Local energies for the transverse-field Ising model on an octahedron

The bonds ⟨ij⟩ are 1–2, 1–3, 1–4, 1–5, 2–3, 2–4, 2–6, 3–5, 3–6, 4–5, 4–6, 5–6. With Pauli matrices, H = Σ J ZᵢZⱼ − Σ h Xᵢ. Enclose the lowest eigenvalue E₀ for
  (a) J = −1; h = 2
  (b) J = 2; h = 1

Bounds are rounded outwards (lower ones down, upper ones up). Percentages come from the rounded numbers as printed.

(a) No off-diagonal element is positive, so by Perron–Frobenius some ground state is nonnegative and has every symmetry. Up to the site permutations (1 2 3 6 5 4), (1 6) and (1 2 6 5), and flipping all spins, the amplitudes (with their weights) are ψ₁ on ↑↑↑↑↑↑ (2), ψ₂ on ↓↑↑↑↑↑ (12), ψ₃ on ↓↓↑↑↑↑ (24), ψ₄ on ↓↑↑↑↑↓ (6), ψ₅ on ↓↓↓↑↑↑ (8), ψ₆ on ↓↓↑↑↓↑ (12). The weight w counts the configurations that share an amplitude. H is symmetric for the squared norm Σ wψ², and ⟨H⟩ = Σ wψ(Hψ)/Σ wψ². On the amplitudes, H acts as
  (Hψ)₁ = −12ψ₁ − 12ψ₂
  (Hψ)₂ = −2ψ₁ − 4ψ₂ − 8ψ₃ − 2ψ₄
  (Hψ)₃ = −4ψ₂ − 4ψ₅ − 4ψ₆
  (Hψ)₄ = −4ψ₂ + 4ψ₄ − 8ψ₆
  (Hψ)₅ = −12ψ₃
  (Hψ)₆ = −8ψ₃ − 4ψ₄ + 4ψ₆
The row sums are −24, −16, −12, −8, −12, −8, so E₀ ≥ −24 (Gershgorin).

For any positive ψ, the lowest level is a weighted average of the entry-by-entry ratios Hψ/ψ, as the overlap of ψ with that nonnegative ground state shows. So the least ratio is a lower bound (Barta), while ⟨H⟩ is an upper bound. ψ = (6, 2, 1, 1, 1, 1) gives Hψ = (−96, −30, −16, −12, −12, −8), with ratios −16, −15, −16, −12, −12, −8. The least gives E₀ ≥ −16, and ⟨H⟩ = (−1152 − 720 − 384 − 72 − 96 − 96)/(72 + 48 + 24 + 6 + 8 + 12) = −252/17 ≤ −14.8235.

ψ = (87, 24, 10, 8, 8, 6) gives Hψ = (−1332, −366, −152, −112, −120, −88), with ratios of about −15.31, −15.25, −15.2, −14, −15, −14.67. The least gives E₀ ≥ −444/29 ≥ −15.3104, and ⟨H⟩ = (−231768 − 105408 − 36480 − 5376 − 7680 − 6336)/(15138 + 6912 + 2400 + 384 + 512 + 432) ≤ −15.2474.

Hence −15.3104 ≤ E₀ ≤ −15.2474, a gap of 1.9% of the trial energy's depth below the best unsymmetrized configuration (at −12). Numerically (uncertified) E₀ ≈ −15.2507, so the lower bound has 95% of the slack.

(b) Now
  (Hψ)₁ = 24ψ₁ − 6ψ₂
  (Hψ)₂ = −ψ₁ + 8ψ₂ − 4ψ₃ − ψ₄
  (Hψ)₃ = −2ψ₂ − 2ψ₅ − 2ψ₆
  (Hψ)₄ = −2ψ₂ − 8ψ₄ − 4ψ₆
  (Hψ)₅ = −6ψ₃
  (Hψ)₆ = −4ψ₃ − 2ψ₄ − 8ψ₆
The row sums are 18, 2, −6, −14, −6, −14, so E₀ ≥ −14.

ψ = (1, 1, 1, 4, 1, 3) gives Hψ = (18, −1, −10, −46, −6, −36), with ratios 18, −1, −10, −11.5, −6, −12. The least gives E₀ ≥ −12, and ⟨H⟩ = (36 − 12 − 240 − 1104 − 48 − 1296)/(2 + 12 + 24 + 96 + 8 + 108) = −10.656.

ψ = (1, 1, 2, 10, 2, 8) gives Hψ = (18, −11, −22, −114, −12, −92), with ratios 18, −11, −11, −11.4, −6, −11.5. The least gives E₀ ≥ −23/2 = −11.5, and ⟨H⟩ = (36 − 132 − 1056 − 6840 − 192 − 8832)/(2 + 12 + 96 + 600 + 32 + 768) = −8508/755 ≤ −11.2688.

ψ = (2, 7, 13, 75, 7, 60) gives Hψ = (6, −73, −148, −854, −78, −682), with ratios of about 3, −10.43, −11.38, −11.39, −11.14, −11.37. The least gives E₀ ≥ −854/75 ≥ −11.3867, and ⟨H⟩ = (24 − 6132 − 46176 − 384300 − 4368 − 491040)/(8 + 588 + 4056 + 33750 + 392 + 43200) ≤ −11.3665.

Hence −11.3867 ≤ E₀ ≤ −11.3665, a gap of 0.60% of the trial energy's depth below the best unsymmetrized configuration (at −8). Numerically E₀ ≈ −11.3676, so the lower bound has 95% of the slack.